Proving the ground-state spin of a seven-site cluster with 10 bonds as a hopping varies

The seven sites have one orbital each, and the 10 bonds are 1–2–3–4–5, 6–7, 1–3, 1–5, 1–6, 2–6 and 3–6. The Hamiltonian is H = −Σ tᵢⱼhᵢⱼ + U Σ nᵢ↑nᵢ↓, where hᵢⱼ = Σσ (c†ᵢσ cⱼσ + h.c.) hops along a bond. The hopping tᵢⱼ is −1.5 on 1–2 and 2–3, and −1 on the other bonds, with U = 12.

Let H(λ) be this Hamiltonian with the hopping on 1–2 and 2–3 multiplied by λ. E(S) is the finite model's lowest energy with four electrons and total spin S. Which spin is lowest at each point of 0.2 ≤ λ ≤ 2.4?

Lower bounds are rounded down, intervals where the spin is proved are rounded inwards, and those that contain a crossing outwards. Percentages come from the printed intervals.

Values on a grid prove nothing in between, but each E is a minimum of functions linear in λ, and so is concave. It therefore lies above the chord through any two lower bounds, between their points, and below the straight line ⟨H(λ)⟩ of any one trial state, whose slope is that state's hopping energy on the scaled bonds per unit λ. The lower bounds below come from verified Cholesky factorizations (the numbers of multiplets are 196 for S = 0 and 210 for S = 1; 0.4 s in all), and the lines from the lowest state at each point, rounded upwards.

λ | E(0) ≥ | line above E(0) | E(1) ≥ | line above E(1) | other spins ≥
0.2 | −5.0408 | −5.1845 + 0.719λ | −4.8173 | −4.7266 − 0.453λ | −4.0665
0.35 | −4.9604 | −5.0702 + 0.3141λ | −4.9341 | −4.5669 − 1.0489λ | −4.2525
0.5 | −4.9645 | −4.7451 − 0.4386λ | −5.1176 | −4.4359 − 1.3631λ | −4.4619
1 | −5.6796 | −3.8089 − 1.8705λ | −5.9174 | −4.1629 − 1.7543λ | −5.2730
1.6 | −6.8644 | −3.6008 − 2.0396λ | −7.0266 | −3.9551 − 1.9196λ | −6.3750
1.82 | −7.4679 | −1.9862 − 3.0119λ | −7.4529 | −3.8954 − 1.9546λ | −6.7985
1.9 | −7.7114 | −1.8684 − 3.0752λ | −7.6876 | −1.7938 − 3.1019λ | −6.9542
2 | −8.0227 | −1.7229 − 3.1498λ | −8.0014 | −1.6537 − 3.1738λ | −7.1500
2.2 | −8.6665 | −1.4407 − 3.2844λ | −8.6495 | −1.3816 − 3.3035λ | −7.5450
2.4 | −9.3353 | −1.1737 − 3.4006λ | −9.3217 | −1.1238 − 3.4157λ | −7.9438

The lines above E(1) from λ = 1 and 1.6 meet at λ ≈ 1.2571, at a height of −6.3682. The nearest rival chord, under E(0), is at −6.1873 there and clears both ends too, so S = 1 on that whole interval. Between λ = 0.35 and 0.5, the chord under E(1) minus the line −5.0702 + 0.3141λ above E(0) goes from 0.026165 to −0.20445, which gives S = 0 from 0.35 up to 0.367. Between λ = 1.6 and 1.82, the chord under E(0) minus the line −3.9551 − 1.9196λ above E(1) goes from 0.16206 to −0.019128, which gives S = 1 from 1.6 up to 1.796. The points were chosen one at a time, each near the middle of a long stretch that was still open. Using every interval's chords and the lines from its two ends, they decide this much:

point added | proved | share of the range left open
0.2 and 2.4 | S = 0 on (0.2, 0.28) and (2.391, 2.4) | 96%
1 | S = 0 on (0.2, 0.306) and (2.387, 2.4); S = 1 on (0.752, 1.277) | 71%
2 | S = 0 on (0.2, 0.306), (1.981, 2.139) and (2.266, 2.4); S = 1 on (0.752, 1.403) | 52%
1.6 | S = 0 on (0.2, 0.306), (1.971, 2.139) and (2.266, 2.4); S = 1 on (0.752, 1.766) | 35%
0.5 | S = 0 on (0.2, 0.329), (1.971, 2.139) and (2.266, 2.4); S = 1 on (0.406, 1.766) | 19%
1.9 | S = 0 on (0.2, 0.329), (1.873, 2.139) and (2.266, 2.4); S = 1 on (0.406, 1.779) | 14%
2.2 | S = 0 on (0.2, 0.329) and (1.873, 2.4); S = 1 on (0.406, 1.779) | 7.8%
1.82 | S = 0 on (0.2, 0.329) and (1.807, 2.4); S = 1 on (0.406, 1.8) | 3.8%
0.35 | S = 0 on (0.2, 0.367) and (1.807, 2.4); S = 1 on (0.376, 1.8) | 0.73%

The singlet and the triplet cross somewhere in 0.367 ≤ λ ≤ 0.376. At λ = 0.35 their lines' slopes are 0.3141 and −1.0489, so raising λ favours the triplet. The triplet and the singlet cross somewhere in 1.800 ≤ λ ≤ 1.807. At λ = 1.82 their lines' slopes are −1.9546 and −3.0119, so raising λ favours the singlet.